Hydrogen in a spherical cavity with a harmonic potential: local-energy bounds

In atomic units, H = −½∇² − 1/r + 8r² acts in the 3D continuum region r < 0.5, with ψ = 0 at r = 0.5. Bound E, the second level with ℓ = 0, from both sides. Levels are counted within that sector.

Bounds, including intermediate ones, are rounded outwards (lower ones down, upper ones up). Gaps and shortfalls come from the printed numbers.

The term 8r² is at least 0. Removing the wall at r = 0.5 lowers every level, to the Coulomb level n = 2, so E ≥ −1²/(2·2²) = −0.1250. A share 0.08 of the kinetic energy holds −1/r above its level n = 1, −0.5/0.08. The other 0.92 sees the empty cavity, whose second level exceeds 78.95, so E ≥ 0.92·78.95 − 0.5/0.08 ≥ 66.38. The tangent 1/r ≤ (3/32)/r² + 8/3 turns the empty cavity's Bessel order 1/2 into 1/4. That function's second positive zero exceeds 5.906, so E ≥ 5.906²/0.5 − 8/3 ≥ 67.09.

Put r = ½x and write the radial function as f(x). On 0 < x < 1,
  Hf = [−2x f″ − 4f′ − (2 − 2x³)f]/x.
The boundary condition is f(1) = 0. Any such f with one simple node and a bounded local energy e = Hf/f is the second eigenfunction of H − e, with eigenvalue 0, so E lies between the extremes of e. The node is put at x = 1/2. For e to stay finite, f needs f′(0) = −½f(0) (the cusp), f″(1) = −2f′(1) and f″(1/2) = −4f′(1/2).

Degree 5 allows:
  f = (1 − x)(1 − 2x)(18 + 45x − 42x² − 4x³) = 18 − 9x − 141x² + 212x³ − 72x⁴ − 8x⁵,
  f′ = −9 − 282x + 636x² − 288x³ − 40x⁴,
  f″ = −282 + 1272x − 864x² − 160x³,
  x·Hf = 1710x − 4806x² + 2492x³ + 606x⁴ − 266x⁵ + 424x⁶ − 144x⁷ − 16x⁸,
  e = (1710 + 324x + 44x² + 90x³ − 84x⁴ − 8x⁵)/(18 + 45x − 42x² − 4x³).
Expand both polynomials in x^j(1 − x)^(5 − j):
j | numerator | denominator | ratio
0 | 1710 | 18 | 95.0
1 | 8874 | 135 | 65.7
2 | 18440 | 318 | 58.0
3 | 19266 | 320 | 60.2
4 | 10074 | 136 | 74.1
5 | 2076 | 17 | 122.1
The denominators are positive, so f has no other zero and e is a weighted mean of the ratios. Rows 2 and 5, rounded outwards, prove 57.9 ≤ E ≤ 122.2.

Degree 7 does better:
  f = (1 − x)(1 − 2x)(10 + 25x − 5x² − 26x³ − 11x⁴ + 16x⁵) = 10 − 5x − 60x² + 39x³ + 57x⁴ − 3x⁵ − 70x⁶ + 32x⁷,
  f′ = −5 − 120x + 117x² + 228x³ − 15x⁴ − 420x⁵ + 224x⁶,
  f″ = −120 + 234x + 684x² − 60x³ − 2100x⁴ + 1344x⁵,
  x·Hf = 730x − 816x² − 2338x³ + 56x⁴ + 5766x⁵ − 3366x⁶ + 50x⁷ − 6x⁸ − 140x⁹ + 64x¹⁰,
  e = (730 + 1374x + 324x² − 1720x³ − 42x⁴ − 52x⁵ − 22x⁶ + 32x⁷)/(10 + 25x − 5x² − 26x³ − 11x⁴ + 16x⁵).
Expand both polynomials in x^j(1 − x)^(7 − j):
j | numerator | denominator | ratio
0 | 730 | 10 | 73.0
1 | 6484 | 95 | 68.3
2 | 23898 | 355 | 67.3
3 | 46060 | 674 | 68.3
4 | 49348 | 685 | 72.0
5 | 28682 | 362 | 79.2
6 | 7842 | 90 | 87.1
7 | 624 | 9 | 69.3
Rows 2 and 6, rounded outwards, prove 67.3 ≤ E ≤ 87.2. Subdivision sharpens that to 68.7 ≤ E ≤ 79.3, with e least near x = 0.24.

The next level in the sector is Δ ≈ 97.9 higher. Polynomials that share a numerical solution's node, near x = 0.4867, are fitted to flatten e about its energy. Checked exactly, they give:
degree | lower | upper | gap/Δ | seconds
7 | 71.7 | 74.5 | 0.029 | 0.02
9 | 73.24 | 73.38 | 0.0014 | 0.02
11 | 73.3164 | 73.3192 | 2.9e-5 | 0.03
13 | 73.317869 | 73.317910 | 4.2e-7 | 0.05

At E ≈ 73.32 the eigenfunction's series begins 1 − 0.5x − 6.03x² + 2.03x³ + 11.0x⁴ − 2.86x⁵, and f/10 begins 1 − 0.5x − 6x² + 3.9x³ + 5.7x⁴ − 0.3x⁵. The printed f of degree 7 has ⟨r⟩ ≈ 0.2467, against 0.2509 for the eigenfunction (both uncertified). Its bounds are 0.11 Δ apart, while its mean energy is only 8.6e-4 Δ below E (from unrounded values). With the node held at 1/2, the fit of degree 13 gives only 67 ≤ E ≤ 79, a gap of 0.12 Δ. The comparison bounds fall short of the best upper bound by 0.75 Δ (free atom), 0.071 Δ (shared kinetic energy) and 0.064 Δ (inverse-square tangent).

Local-energy bounds on the lowest level at four values of ℓ:
ℓ | lower | upper
0 | 15.282 | 15.283
1 | 37.395 | 37.396
2 | 64.030 | 64.031
3 | 95.595 | 95.596
So E lies above the lowest levels of ℓ = 0, 1 and 2, and below every level of ℓ = 3.